A spin-1 Coulomb problem with Rashba coupling, in a Zeeman field

In effective atomic units, H = ½p² + 0.4(S_xp_y − S_yp_x) − 0.2S_z − 1/r, with spin-1 matrices S. Enclose E, the lowest level with J_z = L_z + S_z = −1 and even parity in z, in the 3D continuum.

Bounds, including intermediate ones, are rounded outwards (lower ones down, upper ones up). Gaps and percentages come from the printed numbers.

Without the attraction, H₀ has the lowest band ½p² − √((0.4p_y)² + (0.4p_x)² + 0.2²). At its minimum the spin lies along the field, and the energy is E₀ = −0.2.

Absorbing the coupling into a matrix gauge field costs at most (0.16 + 0.16)/2, so the diamagnetic inequality gives E ≥ −0.5 − 0.16 − 0.2 = −0.86. Giving 0.36p² to the attraction puts its lowest level in this sector, n = 1, at −0.5/0.72. Then the band of H₀ − 0.36p² starts at −0.4²/0.56 − 0.28·0.2²/0.32 ≥ −0.3208. Together, E ≥ −1.0153. From above, the trial function e^(−λr) with nℓ, m, spin = 1s, 0, −1 has ⟨H⟩ = 0.5λ² − λ + 0.2, and λ = 1 gives E ≤ −0.3.

To prove E ≥ ε, show that H − ε has no negative eigenvalue. For a share t of the kinetic energy, write H − ε = [t(p² + λ²)/2 − 1/r] + W. The bracket is diagonal in the Sturmians, which are Coulomb functions with the common exponent λ and ⟨1/r⟩ = 1. Its entries are tλn − 1, with n = radial nodes + ℓ + 1, so only the first few are negative. If W ≥ 0, then W ≥ WP(PWP)⁻¹PW for any projector P (Aronszajn), and with P on a few Sturmians that leaves a finite matrix. For one function φ, with w = ⟨s, Wφ⟩ on each Sturmian s, the determinant changes sign, so that one negative eigenvalue is lifted, if ⟨φ, Wφ⟩ + Σw²/(tλn − 1) < 0. Sturmians left out of a table have w = 0.

Take t = 0.56, λ = 1.1 and ε = −0.58. Then the band of H₀ − 0.28p² starts at −0.4²/0.88 − 0.44·0.2²/0.32 ≥ −0.23682. That is at least ε + tλ²/2 = −0.2412, so W ≥ 0. For the single Sturmian φ with nℓ, m, spin = 1s, 0, −1,
  Wφ = [0.484/r − 0.025 + 0.4(S_xp_y − S_yp_x) − 0.2S_z]φ.
The table has each operator's element between s and φ at λ = 1. By scaling, w is their sum with the weights −0.025/1.1 ≈ −0.022727, 0.4 and −0.2/1.1 ≈ −0.18182, plus 0.484 for s = φ.
s (nℓ, m, spin) | overlap | S_xp_y − S_yp_x | S_z | w | tλn − 1 | w²/(tλn − 1)
1s, 0, −1 | 1 | 0 | −1 | 0.6431 | −0.384 | −1.077
2s, 0, −1 | −√2/2 | 0 | √2/2 | −0.1125 | 0.232 | 0.05455
2p, −1, 0 | 0 | −√2/2 | 0 | −0.2828 | 0.232 | 0.3447
The last column and ⟨φ, Wφ⟩ = 0.6431 add up to −0.035 < 0. That lifts the bracket's only negative entry, so E ≥ −0.58.

Now P takes all Sturmians with n ≤ N. The upper bound is Rayleigh–Ritz's in the same shells, with its own λ, and both are checked in interval arithmetic.
N | functions | λ | t | lower | upper | gap/binding | seconds, given λ
1 | 1 | 1.1 | 0.56 | −0.58 | −0.30 | 1.1 | 0.009
2 | 3 | 0.9 | 0.56 | −0.464 | −0.403 | 0.25 | 0.009
3 | 7 | 0.9 | 0.537 | −0.4488 | −0.4441 | 0.019 | 0.01
5 | 19 | 0.9 | 0.53 | −0.446814 | −0.446783 | 1.3e-4 | 0.01
7 | 37 | 0.9 | 0.53 | −0.44680242 | −0.44680227 | 6.1e-7 | 0.01
The binding energy obeys 0.24680227 ≤ E₀ − E ≤ 0.24680242, and relative gaps use its lower end. The earlier lower bounds fall short of the best upper one by 167% (diamagnetic inequality), 230% (shared kinetic energy) and 54% (one-function projection).

Perturbation theory from −1/2 adds 0.2 at first order, and −0.08 (ℓ = 1) at second order. Its total, −0.3800, is above the best upper bound by 27% of the binding energy.

Keeping only the lowest angular momenta, at N = 5 and the same λ, with t searched afresh:
max ℓ | its weight in ψ at N = 7 (uncertified) | lower | upper
0 | 0.5563 | −0.56 | −0.30
1 | 0.3043 | −0.461 | −0.404
2 | 0.1358 | −0.4482 | −0.4451
3 | 0.0031 | −0.446900 | −0.44658

The best Ritz function's moments (uncertified), with the first trial's in brackets, are ⟨1/r⟩ ≈ 0.797 (1.00), ⟨r⟩ ≈ 2.06 (1.50), ⟨S_xp_y − S_yp_x⟩ ≈ −0.672 (0) and ⟨S_z⟩ ≈ −0.431 (−1.00).

Varying a factor on the coupling:
factor | E₀ | binding at least | at most
0.3 | −0.2 | 0.11324 | 0.11325
0.7 | −0.2 | 0.17476 | 0.17477
1 | −0.2 | 0.24680 | 0.24681
1.4 | −0.2206 | 0.34679 | 0.34681

The sector's lowest level of H + gS_z is concave in g, and its slope is the mean ⟨S_z⟩. So the chords between lower bounds at ±g and E ≤ −0.44680227 enclose that mean.
g | lower at g | lower at −g | mean ≥ | ≤
0.06 | −0.47958503 | −0.43156467 | −0.55 | −0.25
0.006 | −0.44947200 | −0.44430401 | −0.445 | −0.416
0.0006 | −0.44706187 | −0.44654469 | −0.4327 | −0.4293